Two-electron density-matrix bounds for benzocyclobutadiene (C₈H₆), (12e, 12o)

The model geometry is planar C2v, with these bond lengths in Å: C1–C2 1.34; C1–C8, C2–C3 1.51; C3–C4, C7–C8 1.35; C3–C8 1.42; C4–C5, C6–C7 1.42; C5–C6 1.37; C1–H1, C2–H2 1.07; C4–H3, C7–H6 1.08; C5–H4, C6–H5 1.08. Angles: C4–C3–C2 149°, H2–C2–C3 133°, H3–C4–C3 124°, H4–C5–C4 118°. H is the Coulomb Hamiltonian of 12 electrons in the 12 natural orbitals of a ¹A₁ CASSCF/6-31G solution, with 21 inner orbitals (11 a₁, 10 b₂) kept full. This finite model is defined by its integrals in double precision, and its lower bounds say nothing about the continuum.

Orbitals (C2v labels; main atomic weights):
1 (a₁): σ(C1–C2); C1/C2 2p 61%, C3/C8 2p 23%
2 (a₁): σ(C3–C8); C3/C8 2p 57%, C3/C8 2s 16%
3 (b₁): π(C–C); C3/C8 2p 37%, C4/C7 2p 30%, C5/C6 2p 28%
4 (b₁): π(C1–C2, C5–C6); C1/C2 2p 56%, C5/C6 2p 31%
5 (a₂): π(C–C); C4/C7 2p 64%, C3/C8 2p 24%
6 (b₁): mixed π; C1/C2 2p 35%, C5/C6 2p 32%, C3/C8 2p 27%
7 (a₂): mixed π; C1/C2 2p 36%, C5/C6 2p 31%, C3/C8 2p 30%
8 (b₁): π*(C–C); C4/C7 2p 61%, C3/C8 2p 25%
9 (a₂): π*(C1–C2, C5–C6); C1/C2 2p 55%, C5/C6 2p 34%
10 (a₂): π*(C–C); C3/C8 2p 39%, C4/C7 2p 29%, C5/C6 2p 24%
11 (b₂): σ*(C1–C2, C3–C8); C3/C8 2p 38%, C1/C2 2p 22%, C3/C8 2s 20%
12 (b₂): σ*(C1–C2, C3–C8); C1/C2 2p 33%, C1/C2 2s 26%, C3/C8 2p 26%

The determinant Φ with occupations |222222000000⟩ lies at −306.2137 hartree. E is H's lowest singlet eigenvalue, in millihartree (mEh) from there, and −E will be called the correlation energy. How closely does each positivity condition bound E, and what does it forbid?

Energy bounds are rounded outwards (lower ones down, upper ones up). The gaps and percentages that follow come from the printed numbers, and are rounded down where marked ≥.

⟨H⟩ is linear in the one- and two-electron density matrices (the moments), so its minimum under conditions that every state obeys is a lower bound, here certified in interval arithmetic. The minimizing moments are called the optimum. With annihilators a, occupations n = a†a and their total N, ⟨B†B⟩ ≥ 0 for any linear combination B of monomials aa (D), a†a† (Q) or a†a (G). For aaa (T1) or a†aa (T2), the three-electron terms cancel in ⟨B†B + BB†⟩ ≥ 0. The moments are spin-invariant, and obey the sum rules ⟨X(N − 12)⟩ = ⟨XS_z⟩ = 0 for X = 1 or a†a. So the 12 electrons form 21 singlet and 45 triplet pairs, as do the 12 holes. The 1,446 distinct moments fill blocks of these sizes.
operators | A₁ | A₂ | B₁ | B₂
D, Q, spin 0 | 26 | 16 | 16 | 20
D, Q, spin 1 | 14 | 16 | 16 | 20
G, spin 0 | 40 | 32 | 32 | 40
G, spin 1 | 40 | 32 | 32 | 40
T1, spin 1/2 | 138 | 148 | 148 | 138
T1, spin 3/2 | 58 | 52 | 52 | 58
T2, spin 1/2 | 416 | 448 | 448 | 416
T2, spin 3/2 | 196 | 200 | 200 | 196

H couples Φ by V = 105 mEh to a function with occupations |222121101000⟩ that lies Δ = 839 above it, so those two alone reach about Δ/2 − √(V² + Δ²/4) = −13. Full CI (57,008 ¹A₁ functions) gives a state Ψ with the leading weights |222222000000⟩ 0.819, |222121101000⟩ 0.025, |222211110000⟩ 0.023, |222220200000⟩ 0.016, |222202020000⟩ 0.015, |221212010100⟩ 0.0089 and occupations 1.982, 1.980, 1.956, 1.922, 1.906, 1.865, 0.134, 0.097, 0.078, 0.041, 0.020, 0.018. Ψ proves E ≤ −167.442 and is numerically exact, so a lower bound's gap to that is its own slack. Among cheaper upper bounds, CISD (221 functions) gives −147, CISDT (1,451 functions) gives −148.8 and CISDTQ (7,246 functions) gives −166.19.

In the ladder, Pauli caps each spin orbital at one electron. An eigenvalue is the least value of a condition's mean square over B with coefficients of norm 1, and the last column has those below −10⁻⁵ of the next two conditions, at each optimum.
conditions | E ≥ | gap | gap over −E | seconds | eigenvalues
D | −8149 | 7981.558 | 4767% | 1 | Q −5.0, G −30
D+Pauli | −5301 | 5133.558 | 3066% | 1.3 | Q −1.0, G −7.7
DQ | −2444 | 2276.558 | 1360% | 1.2 | G −5.0, T1 −0.50
DG | −201.4 | 33.958 | 20% | 1.8 | Q −0.048, T1 −0.046
DQG | −194.6 | 27.158 | 16% | 2.2 | T1 −0.019, T2 −0.026
DQG+T1 | −178.03 | 10.588 | 6.3% | 6.1 | T2 −0.0076
DQG+T2 | −168.782 | 1.340 | 0.80% | 41 | T1 −0.00008
DQG+T1+T2 | −168.777 | 1.335 | 0.80% | 47 | –

D alone lets orbital 1 [σ(C1–C2)] hold 4.47 electrons, and Pauli closes 36% of the D gap.

The D+Pauli optimum violates Q, for example on orbital 2 [σ(C3–C8)]. For B = a†₂↑a†₂↓, B†B = (1−n₂↑)(1−n₂↓) = 1 − n₂↑ − n₂↓ + n₂↑n₂↓ has the mean 0.004 in Ψ, but −0.982 in that optimum. In all, Q closes 56% of the D+Pauli gap. Imposing this inequality alone gives E ≥ −5278, or 0.8% of the gain from Q.

The DQ optimum violates G, for example on orbitals 2 [σ(C3–C8)] and 9 [π*(C1–C2, C5–C6)]. For B = a†₂↑a₉↓, B†B = (1−n₂↑)n₉↓ = n₉↓ − n₂↑n₉↓ has the mean 0.001 in Ψ, but −0.932 in that optimum. In all, G closes 99% of the DQ gap. Imposing this inequality alone gains next to nothing. All of G on these 2 orbitals gains next to nothing.

The DG optimum violates Q, for example on orbitals 2 [σ(C3–C8)], 5 [π(C–C)] and 8 [π*(C–C)]. Take B₁ = a†₈↑a†₈↓, B₂ = a†₅↑a†₅↓ and B₃ = a†₂↑a†₂↓.
rounded mean of | Ψ | DG
B₁†B₁ = (1−n₈↑)(1−n₈↓) = 1 − n₈↑ − n₈↓ + n₈↑n₈↓ | 0.927 | 0.925
B₂†B₂ = (1−n₅↑)(1−n₅↓) = 1 − n₅↑ − n₅↓ + n₅↑n₅↓ | 0.022 | 0.029
B₃†B₃ = (1−n₂↑)(1−n₂↓) = 1 − n₂↑ − n₂↓ + n₂↑n₂↓ | 0.004 | 0.003
B₁†B₂ = a₈↓a₈↑a†₅↑a†₅↓ = a†₅↑a†₅↓a₈↓a₈↑ | −0.129 | −0.128
B₁†B₃ = a₈↓a₈↑a†₂↑a†₂↓ = a†₂↑a†₂↓a₈↓a₈↑ | −0.007 | −0.081
B₂†B₃ = a₅↓a₅↑a†₂↑a†₂↓ = a†₂↑a†₂↓a₅↓a₅↑ | 0.001 | −0.007
For B = B₁ + 3B₂ + 4B₃, the last column gives ⟨B†B⟩ = 0.925 + 9×0.029 + 16×0.003 − 6×0.128 − 8×0.081 − 24×0.007 = −0.350, against 0.383 in Ψ. In all, Q closes 20% of the DG gap. Imposing this 3×3 block alone gains next to nothing. All of Q on these 3 orbitals gains next to nothing.

The DQG optimum violates T1, for example on orbitals 4 [π(C1–C2, C5–C6)], 5 [π(C–C)], 6 [mixed π], 8 [π*(C–C)] and 9 [π*(C1–C2, C5–C6)]. Take B₁ = a₈↑a₆↑a₅↑ and B₂ = a₉↑a₆↑a₄↑ (braces are anticommutators).
rounded mean of | Ψ | DQG
{B₁†, B₁} = n₅↑n₆↑n₈↑ + (1−n₅↑)(1−n₆↑)(1−n₈↑) = 1 − n₅↑ − n₆↑ − n₈↑ + n₅↑n₆↑ + n₅↑n₈↑ + n₆↑n₈↑ | 0.009 | 0.006
{B₂†, B₂} = n₄↑n₆↑n₉↑ + (1−n₄↑)(1−n₆↑)(1−n₉↑) | 0.006 | −0.002
{B₁†, B₂} = [n₆↑ + (1−n₆↑)]a†₅↑a†₈↑a₉↑a₄↑ = a†₅↑a†₈↑a₉↑a₄↑ | −0.001 | −0.008
The last column's −0.002 for B₂ is already impossible, and the cross term makes it worse. For B = B₁ + B₂, ⟨B†B + BB†⟩ = 0.006 − 0.002 − 2×0.008 = −0.012, against 0.013 in Ψ. In all, T1 closes 61% of the DQG gap. Imposing this 2×2 block alone gains next to nothing. All of T1 on these 5 orbitals gives E ≥ −194.3, or 1.8% of the gain from T1.

The DQG optimum violates T2, for example on orbitals 3, 5 [π(C–C)], 7 [mixed π] and 9 [π*(C1–C2, C5–C6)]. Take B₁ = a†₅↓a₇↑a₃↑, B₂ = a†₃↓a₇↑a₅↑ and B₃ = a†₅↓a₉↑a₃↑, with {B₂†, B₃} = 0.
rounded mean of | Ψ | DQG
{B₁†, B₁} = n₃↑(1−n₅↓)n₇↑ + (1−n₃↑)n₅↓(1−n₇↑) = n₅↓ − n₃↑n₅↓ + n₃↑n₇↑ − n₅↓n₇↑ | 0.0134 | 0.0133
{B₂†, B₂} = (1−n₃↓)n₅↑n₇↑ + n₃↓(1−n₅↑)(1−n₇↑) | 0.0272 | 0.0120
{B₃†, B₃} = n₃↑(1−n₅↓)n₉↑ + (1−n₃↑)n₅↓(1−n₉↑) | 0.0131 | 0.0100
{B₁†, B₂} = −[n₇↑ + (1−n₇↑)]a†₃↑a†₃↓a₅↓a₅↑ = −a†₃↑a†₃↓a₅↓a₅↑ | −0.0080 | −0.0124
{B₁†, B₃} = [n₃↑(1−n₅↓) − (1−n₃↑)n₅↓]a†₇↑a₉↑ = (n₃↑ − n₅↓)a†₇↑a₉↑ | −0.0023 | −0.0076
For B = B₁ + B₂ + B₃, the last column gives ⟨B†B + BB†⟩ = 0.0133 + 0.0120 + 0.0100 − 2×0.0124 − 2×0.0076 = −0.0047, against 0.0331 in Ψ. In all, T2 closes 95% of the DQG gap. Imposing this 3×3 block alone gains next to nothing. All of T2 on these 4 orbitals gains next to nothing.

T2 closes 87% of the DQG+T1 gap. Its eigenvalue −0.0076 at that optimum belongs to B = 0.25 a†₇↑a₉↑a₆↑ + 0.22 a†₄↓a₆↓a₆↑ − 0.21 a†₈↓a₉↓a₅↑ + 0.20 a†₇↓a₉↓a₆↑ − 0.18 n₉↑a₄↑ + …

The optima's moments, here and above, are uncertified. In this selection, n with no arrow counts both spins, and S is an orbital's spin.
rounded mean of | Ψ | DQG+T1+T2 | DQG+T1 | DQG | DQ
n₁ | 1.982 | 1.982 | 1.980 | 1.979 | 1.000
n₂ | 1.980 | 1.980 | 1.975 | 1.975 | 1.000
n₃ | 1.956 | 1.955 | 1.955 | 1.947 | 1.000
n₄ | 1.922 | 1.921 | 1.919 | 1.916 | 1.000
n₅ | 1.906 | 1.902 | 1.894 | 1.890 | 1.000
n₆ | 1.865 | 1.861 | 1.845 | 1.826 | 1.000
n₇ | 0.134 | 0.138 | 0.158 | 0.174 | 1.000
n₈ | 0.097 | 0.101 | 0.110 | 0.113 | 1.000
n₉ | 0.078 | 0.079 | 0.082 | 0.085 | 1.000
n₁₀ | 0.041 | 0.041 | 0.041 | 0.049 | 1.000
n₁₁ | 0.020 | 0.021 | 0.023 | 0.025 | 1.000
n₁₂ | 0.018 | 0.018 | 0.018 | 0.020 | 1.000
a†₈↑a†₈↓a₅↓a₅↑ | −0.129 | −0.129 | −0.124 | −0.123 | 0.000
a†₇↑a†₇↓a₆↓a₆↑ | −0.128 | −0.130 | −0.113 | −0.125 | 0.000
a†₇↑a†₇↓a₄↓a₄↑ | −0.072 | −0.072 | −0.076 | −0.077 | 0.000
S₇·S₉ | −0.021 | −0.021 | −0.018 | −0.021 | 0.082
S₄·S₆ | −0.021 | −0.021 | −0.017 | −0.022 | 0.071

So −168.777 ≤ E ≤ −167.442. CISD provably holds at least 147/194.6 ≥ 75.5% of the correlation energy by DQG, and 147/168.777 ≥ 87.0% by DQG+T1+T2.